The saturation field of the Hubbard model on the two-leg ladder

Spin-½ electrons move on an infinite one-dimensional lattice with sites A and B in each cell. Each cell's bonds, with the far end's cell offset in brackets, are of two types:
  α (legs): A–A(1), B–B(1), with t = 1
  β (rungs): A–B, with t = 2
Each site has three bonds.

  H = −Σ_bonds t T_ij + Σ_sites U d_i,

with T_ij = Σ_σ (c†_iσ c_jσ + h.c.), n_i = n_i↑ + n_i↓ and d_i = n_i↑ n_i↓. Here U = 5. There is n = 1 electron per site. A field adds −ω times the total Sᶻ. What is the least ω = ω_c at which the state with all spins up is a ground state?

Bounds are rounded outwards (lower ones down, upper ones up), and Lanczos's values of Δ up. Percentages come from the printed bounds.

A lower bound on ω_c. The polarized state cannot hop, and is an eigenstate of H with energy 0 per site. If one flipped spin changes H by Δ, a dilute gas of them wins for ω < −Δ. Apply S⁻_A − S⁻_B, summed over the cells R with phase exp(ikR) at k = π. Lanczos's recursion from this state has the diagonal elements 0, 5, 5, 5, 5 and squared couplings 24, 68/3, 644/51, 50892/2737. Two vectors give Δ = 2.5 − √(6.25 + 24) ≤ −3.0000, and further ones −3.8311, −3.9944 and −4.0515.
A larger basis has every configuration, up to translation, that H reaches in a few steps from a flip within one site. With 96 of them, the lowest Δ is about −2.217 at k = 0, −2.371 at π/6, −2.763 at π/3, −3.244 at π/2, −3.679 at 2π/3, −3.974 at 5π/6 and −4.078 at π. At k = π the proved bounds are:
steps | configurations | ω_c is at least
1 | 8 | 3.0000
2 | 16 | 3.8780
3 | 24 | 4.0351
4 | 32 | 4.0680
6 | 48 | 4.0773
9 | 72 | 4.0778
Going on to 96 configurations adds nothing at this precision.
The flip can also fall apart. A hole at k = π changes H by at most −4.0000, and a distant down electron at k = 0 by at most 1.0000, so ω_c ≥ 3, which is no better.

An upper bound. Spread the terms of one cell of H − ωSᶻ − μ Σ n_i over equivalent places in a cluster operator h, or in several (I, II, …). The whole is then a positive sum of symmetric copies of these, so if all spins up is lowest in each, it is an exact ground state. The table has the least ω for which this was proved, with each type of term's total shared equally and with the shares optimized. In equal sharing, each of several clusters counts once for every symmetric copy that it has per cell. All sites are equivalent. Sites are named by position, so B1 is site B of cell 1.
row | sites | bonds | equal weights | optimized | excess over 4.0778 | seconds
(a) | A0 B0; A0 A1 | 1β; 1α | 9.758 | 5.882 | 44% | <0.1
(b) | A0 B0 A1 | 1α 1β | 5.865 | 5.179 | 27% | <0.1
(c) | A0 B0 A1 B1 | 2α 2β | 4.849 | 4.849 | 19% | <0.1
(d) | A0 A1 B1 A2 | 2α 1β | 7.128 | 4.808 | 18% | <0.1
(e) | A0 B0 A1 B1 A2 | 3α 2β | 5.436 | 4.592 | 13% | 0.3
(f) | A0 B0 A1 B1 A2 B2 | 4α 3β | 4.797 | 4.439 | 8.9% | 0.4
(g) | A0 B0 A1 B1 A2 B2 A3 | 5α 3β | 5.246 | 4.335 | 6.3% | 3

Row (a), with sites numbered from 1 as listed, has bonds β 12 in I and α 12 in II. At ω = 5.89 and μ = 1.305, take
  h on I = −2 T_12 + 5(d_1 + d_2)/2 − 1.13(n_1 + n_2)/2 − 5.887(Sᶻ_1 + Sᶻ_2)/2.
  h on II = −2 T_12 + 5(d_1 + d_2)/2 − 1.48(n_1 + n_2)/2 − 5.893(Sᶻ_1 + Sᶻ_2)/2.
All spins up has −4.0735 and −4.4265. With Sᶻ lower by ½, 1, 3/2, … the lowest levels exceed that by about 0.04, 0.003, 2.98, 5.89 on I; 0.21, 0.006, 3.16, 5.89 on II. So ω_c ≤ 5.89. The table's 5.882 has a separate certificate, not shown, with less rounded coefficients.

Row (b) has bonds α 13, β 12. At ω = 5.18 and μ = 3.279, take
  h = −2 T_13 − 2 T_12 + 7.179 d_1 + 1.411 d_2 + 1.41 d_3 − 4.109 n_1 − 1.225 n_2 − 1.224 n_3 − 5.18 Sᶻ_1 − 2.59 Sᶻ_2 − 2.59 Sᶻ_3.
All spins up has −11.738. The levels exceed that by about 0.05, 0.0007, 1.07, 2.38, 7.11, 10.36. So ω_c ≤ 5.18. The table's 5.179 has a separate certificate.

Row (e) has bonds α 13 24 35, β 12 34. At ω = 4.6 and μ = 2.5, take
  h = −1.007 T_13 − 0.605 T_24 − 0.388 T_35 − 0.718 T_12 − 1.282 T_34 + 2.253 d_1 + 1.522 d_2 + 4.071 d_3 + 2.423 d_4 − 0.269 d_5 − 1.126 n_1 − 0.761 n_2 − 2.036 n_3 − 1.211 n_4 + 0.134 n_5 − 1.974 Sᶻ_1 − 1.53 Sᶻ_2 − 3.068 Sᶻ_3 − 2.203 Sᶻ_4 − 0.425 Sᶻ_5.
All spins up has −9.6. The levels exceed that by about 0.001, 0.004, 0.13, 0.45, 1.78, 2.24, 3.82, 4.41, 7.52, 9.20. So ω_c ≤ 4.6. The table's 4.592 has a separate certificate.

Row (f) has bonds α 13 24 35 46, β 12 34 56. At ω = 4.44 and μ = 2.5, take
  h = −2(T_13 + T_24 + T_35 + T_46)/4 − 0.421(T_12 + T_56)/2 − 1.579 T_34 + 2.625(d_1 + d_2 + d_5 + d_6)/4 + 7.375(d_3 + d_4)/2 − 1.313(n_1 + n_2 + n_5 + n_6)/4 − 3.687(n_3 + n_4)/2 − 3.03(Sᶻ_1 + Sᶻ_2 + Sᶻ_5 + Sᶻ_6)/4 − 5.85(Sᶻ_3 + Sᶻ_4)/2.
All spins up has −9.44. The levels exceed that by about 0.17, 0.0005, 0.38, 0.49, 1.07, 1.32, 1.94, 2.25, 3.50, 3.85, 7.30, 8.88. So ω_c ≤ 4.44. The table's 4.439 has a separate certificate.

Row (g) is best, and equal weights reach only 4.797. Result: 4.0778 ≤ ω_c ≤ 4.335. So no larger complex can lie more than 0.2572 per flip below the best of the trial states. The upper bound comes from row (g), by a separate certificate that is not shown.